Two-electron density-matrix bounds for 2-pyrone (C₅H₄O₂), (8e, 8o)

The model geometry is planar Cs, with these bond lengths in Å: C1–O1 1.20; C1–C2 1.45; C1–O2 1.39; C2–C3 1.35; C3–C4 1.42; C4–C5 1.35; C5–O2 1.33; C2–H1 1.08; C3–H2 1.08; C4–H3 1.08; C5–H4 1.08. Angles: C4–C3–C2 120°, C1–C2–C3 121°, C5–C4–C3 118°, O1–C1–C2 126°, H2–C3–C2 121°, H1–C2–C3 123°, H3–C4–C3 121°, H4–C5–C4 124°. H is the Coulomb Hamiltonian of 8 electrons in the 8 natural orbitals of a ¹A′ CASSCF/6-31G solution, with 21 inner orbitals (18 a′, 3 a″) kept full. This finite model is defined by its integrals in double precision, and its lower bounds say nothing about the continuum.

Orbitals (Cs labels; main atomic weights):
1 (a′): σ(C3–C4); C4 2p 35%, C3 2p 24%, C3 2s 23%
2 (a′): σ(C2–C3, C2–H1); C3 2p 28%, C2 2s 27%, C2 2p 19%
3 (a′): σ(C2–C3, C2–H1); C2 2p 51%, H1 1s 23%
4 (a″): π(C2–C3); C2 2p 52%, C3 2p 42%
5 (a″): π*(C2–C3); C3 2p 51%, C2 2p 42%
6 (a′): σ*(C2–C3, C2–H1); C2 2s 35%, H1 1s 27%, C2/C3 2p 22%
7 (a′): σ*(C2–C3, C2–H1); C2 2p 42%, H1 1s 28%
8 (a′): σ*(C3–C4); C3 2p 34%, C4 2p 29%, C4 2s 19%

The determinant Φ with occupations |22220000⟩ lies at −341.2169 hartree. E is H's lowest singlet eigenvalue, in millihartree (mEh) from there, and −E will be called the correlation energy. How closely does each positivity condition bound E, and what does it forbid?

Energy bounds are rounded outwards (lower ones down, upper ones up). The gaps and percentages that follow come from the printed numbers, and are rounded down where marked ≥.

⟨H⟩ is linear in the one- and two-electron density matrices (the moments), so its minimum under conditions that every state obeys is a lower bound, here certified in interval arithmetic. The minimizing moments are called the optimum. With annihilators a, occupations n = a†a and their total N, ⟨B†B⟩ ≥ 0 for any linear combination B of monomials aa (D), a†a† (Q) or a†a (G). For aaa (T1) or a†aa (T2), the three-electron terms cancel in ⟨B†B + BB†⟩ ≥ 0. The moments are spin-invariant, and obey the sum rules ⟨X(N − 8)⟩ = ⟨XS_z⟩ = 0 for X = 1 or a†a. So the 8 electrons form 10 singlet and 18 triplet pairs, as do the 8 holes. The 616 distinct moments fill blocks of these sizes.
operators | A′ | A″
D, Q, spin 0 | 24 | 12
D, Q, spin 1 | 16 | 12
G, spin 0 | 40 | 24
G, spin 1 | 40 | 24
T1, spin 1/2 | 94 | 74
T1, spin 3/2 | 26 | 30
T2, spin 1/2 | 288 | 224
T2, spin 3/2 | 120 | 104

H couples Φ by V = 135 mEh to a function with occupations |22202000⟩ that lies Δ = 698 above it, so those two alone reach about Δ/2 − √(V² + Δ²/4) = −25. Full CI (924 ¹A′ functions) gives a state Ψ with the leading weights |22220000⟩ 0.944, |22202000⟩ 0.024, |22111010⟩ 0.0043, |21120110⟩ 0.0040, |21211100⟩ 0.0040, |02220002⟩ 0.0030 and occupations 1.987, 1.983, 1.979, 1.936, 0.064, 0.020, 0.018, 0.013. Ψ proves E ≤ −89.636 and is numerically exact, so a lower bound's gap to that is its own slack. Among cheaper upper bounds, CISD (87 functions) gives −85.8, CISDT (299 functions) gives −86.1 and CISDTQ (625 functions) gives −89.583.

In the ladder, Pauli caps each spin orbital at one electron. An eigenvalue is the least value of a condition's mean square over B with coefficients of norm 1, and the last column has those below −10⁻⁵ of the next two conditions, at each optimum.
conditions | E ≥ | gap | gap over −E | seconds | eigenvalues
D | −4811 | 4721.364 | 5267% | 0.2 | Q −3.0, G −12
D+Pauli | −2865 | 2775.364 | 3096% | 0.1 | Q −1.0, G −4.2
DQ | −507 | 417.364 | 466% | 0.2 | G −1.8, T1 −0.38
DG | −102.45 | 12.814 | 14% | 0.3 | Q −0.030, T1 −0.030
DQG | −98.58 | 8.944 | 10% | 0.3 | T1 −0.0043, T2 −0.0073
DQG+T1 | −91.76 | 2.124 | 2.4% | 0.8 | T2 −0.0014
DQG+T2 | −89.864 | 0.228 | 0.25% | 4.9 | –
DQG+T1+T2 | −89.864 | 0.228 | 0.25% | 5.6 | –

D alone lets orbital 1 [σ(C3–C4)] hold 3.85 electrons, and Pauli closes 41% of the D gap.

The D+Pauli optimum violates Q, for example on orbital 1 [σ(C3–C4)]. For B = a†₁↑a†₁↓, B†B = (1−n₁↑)(1−n₁↓) = 1 − n₁↑ − n₁↓ + n₁↑n₁↓ has the mean 0.004 in Ψ, but −0.634 in that optimum. In all, Q closes 85% of the D+Pauli gap. Imposing this inequality alone gives E ≥ −2756, or 4.6% of the gain from Q.

The DQ optimum violates G, for example on orbitals 4 [π(C2–C3)] and 5 [π*(C2–C3)]. Take B₁ = a†₅↓a₄↓ and B₂ = a†₄↑a₅↑.
rounded mean of | Ψ | DQ
B₁†B₁ = n₄↓(1−n₅↓) = n₄↓ − n₄↓n₅↓ | 0.967 | 0.761
B₂†B₂ = (1−n₄↑)n₅↑ = n₅↑ − n₄↑n₅↑ | 0.030 | 0.132
B₁†B₂ = a†₄↓a₅↓a†₄↑a₅↑ = a†₄↑a†₄↓a₅↓a₅↑ | −0.156 | −0.468
In the last column the cross term's size exceeds the Cauchy–Schwarz limit √(0.761×0.132) = 0.317. For B = B₁ + 2B₂, ⟨B†B⟩ = 0.761 + 4×0.132 − 4×0.468 = −0.583, against 0.463 in Ψ. In all, G closes 98% of the DQ gap. Imposing this 2×2 block alone gives E ≥ −505, or 0.5% of the gain from G. All of G on these 2 orbitals gives E ≥ −505, or 0.5% of that gain.

The DG optimum violates Q, for example on orbitals 1 [σ(C3–C4)], 4 [π(C2–C3)] and 5 [π*(C2–C3)]. Take B₁ = a†₅↑a†₅↓, B₂ = a†₄↑a†₄↓ and B₃ = a†₁↑a†₁↓.
rounded mean of | Ψ | DG
B₁†B₁ = (1−n₅↑)(1−n₅↓) = 1 − n₅↑ − n₅↓ + n₅↑n₅↓ | 0.962 | 0.960
B₂†B₂ = (1−n₄↑)(1−n₄↓) = 1 − n₄↑ − n₄↓ + n₄↑n₄↓ | 0.026 | 0.032
B₃†B₃ = (1−n₁↑)(1−n₁↓) = 1 − n₁↑ − n₁↓ + n₁↑n₁↓ | 0.004 | 0.005
B₁†B₂ = a₅↓a₅↑a†₄↑a†₄↓ = a†₄↑a†₄↓a₅↓a₅↑ | −0.156 | −0.165
B₁†B₃ = a₅↓a₅↑a†₁↑a†₁↓ = a†₁↑a†₁↓a₅↓a₅↑ | −0.012 | −0.050
B₂†B₃ = a₄↓a₄↑a†₁↑a†₁↓ = a†₁↑a†₁↓a₄↓a₄↑ | 0.002 | −0.004
For B = B₁ + 4B₂ + 4B₃, the last column gives ⟨B†B⟩ = 0.960 + 16×0.032 + 16×0.005 − 8×0.165 − 8×0.050 − 32×0.004 = −0.296, against 0.162 in Ψ. In all, Q closes 30% of the DG gap. Imposing this 3×3 block alone gives E ≥ −102.20, or 6.5% of the gain from Q. All of Q on these 3 orbitals gives E ≥ −102.19, or 6.7% of that gain.

The DQG optimum violates T1, for example on orbitals 2, 3 [σ(C2–C3, C2–H1)] and 6, 7 [σ*(C2–C3, C2–H1)]. Take B₁ = a₇↓a₃↑a₂↑ and B₂ = a₆↓a₃↑a₂↑ (braces are anticommutators).
rounded mean of | Ψ | DQG
{B₁†, B₁} = n₂↑n₃↑n₇↓ + (1−n₂↑)(1−n₃↑)(1−n₇↓) = 1 − n₂↑ − n₃↑ − n₇↓ + n₂↑n₃↑ + n₂↑n₇↓ + n₃↑n₇↓ | 0.0031 | 0.0037
{B₂†, B₂} = n₂↑n₃↑n₆↓ + (1−n₂↑)(1−n₃↑)(1−n₆↓) | 0.0034 | 0.0010
{B₁†, B₂} = [n₂↑n₃↑ − (1−n₂↑)(1−n₃↑)]a†₇↓a₆↓ = −(1 − n₂↑ − n₃↑)a†₇↓a₆↓ | 0.0023 | 0.0028
In the last column the cross term's size exceeds the Cauchy–Schwarz limit √(0.0037×0.0010) = 0.0019. For B = B₁ − 2B₂, ⟨B†B + BB†⟩ = 0.0037 + 4×0.0010 − 4×0.0028 = −0.0035, against 0.0075 in Ψ. In all, T1 closes 76% of the DQG gap. Imposing this 2×2 block alone gives E ≥ −98.56, or 0.3% of the gain from T1. All of T1 on these 4 orbitals gives E ≥ −98.04, or 7.9% of that gain.

The DQG optimum violates T2, for example on orbitals 2, 3 [σ(C2–C3, C2–H1)], 5 [π*(C2–C3)] and 6, 7 [σ*(C2–C3, C2–H1)]. Take B₁ = a†₅↓a₇↑a₂↑ and B₂ = a†₅↓a₆↑a₃↑.
rounded mean of | Ψ | DQG
{B₁†, B₁} = n₂↑(1−n₅↓)n₇↑ + (1−n₂↑)n₅↓(1−n₇↑) = n₅↓ − n₂↑n₅↓ + n₂↑n₇↑ − n₅↓n₇↑ | 0.0070 | 0.0093
{B₂†, B₂} = n₃↑(1−n₅↓)n₆↑ + (1−n₃↑)n₅↓(1−n₆↑) | 0.0062 | 0.0018
{B₁†, B₂} = [(1−n₅↓) + n₅↓]a†₂↑a†₇↑a₆↑a₃↑ = a†₂↑a†₇↑a₆↑a₃↑ | −0.0056 | −0.0059
In the last column the cross term's size exceeds the Cauchy–Schwarz limit √(0.0093×0.0018) = 0.0041. For B = B₁ + 2B₂, ⟨B†B + BB†⟩ = 0.0093 + 4×0.0018 − 4×0.0059 = −0.0071, against 0.0094 in Ψ. In all, T2 closes 97% of the DQG gap. Imposing this 2×2 block alone gives E ≥ −98.53, or 0.6% of the gain from T2. All of T2 on these 5 orbitals gives E ≥ −97.54, or 12% of that gain.

T2 closes 89% of the DQG+T1 gap. Its eigenvalue −0.0014 at that optimum belongs to B = 0.27 n₆↑a₂↑ + 0.26 a†₇↑a₆↑a₃↑ + 0.24 n₆↓a₂↑ − 0.24 a†₂↓a₃↓a₃↑ − 0.22 a†₅↑a₆↑a₄↑ + …

The optima's moments, here and above, are uncertified. In this selection, n with no arrow counts both spins, and S is an orbital's spin.
rounded mean of | Ψ | DQG+T1+T2 | DQG+T1 | DQG | DQ
n₁ | 1.987 | 1.987 | 1.986 | 1.984 | 1.415
n₂ | 1.983 | 1.983 | 1.982 | 1.980 | 1.511
n₃ | 1.979 | 1.978 | 1.977 | 1.978 | 1.456
n₄ | 1.936 | 1.936 | 1.935 | 1.928 | 1.629
n₅ | 0.064 | 0.064 | 0.067 | 0.073 | 0.371
n₆ | 0.020 | 0.020 | 0.021 | 0.021 | 0.504
n₇ | 0.018 | 0.018 | 0.018 | 0.021 | 0.494
n₈ | 0.013 | 0.013 | 0.014 | 0.016 | 0.621
a†₅↑a†₅↓a₄↓a₄↑ | −0.156 | −0.155 | −0.157 | −0.161 | −0.468
a†₈↑a†₈↓a₁↓a₁↑ | −0.056 | −0.056 | −0.056 | −0.063 | −0.053
a†₇↑a†₇↓a₃↓a₃↑ | −0.052 | −0.053 | −0.055 | −0.062 | −0.053
S₄·S₅ | −0.006 | −0.006 | −0.006 | −0.005 | 0.038

So −89.864 ≤ E ≤ −89.636. CISD provably holds at least 85.8/98.58 ≥ 87.0% of the correlation energy by DQG, and 85.8/89.864 ≥ 95.4% by DQG+T1+T2.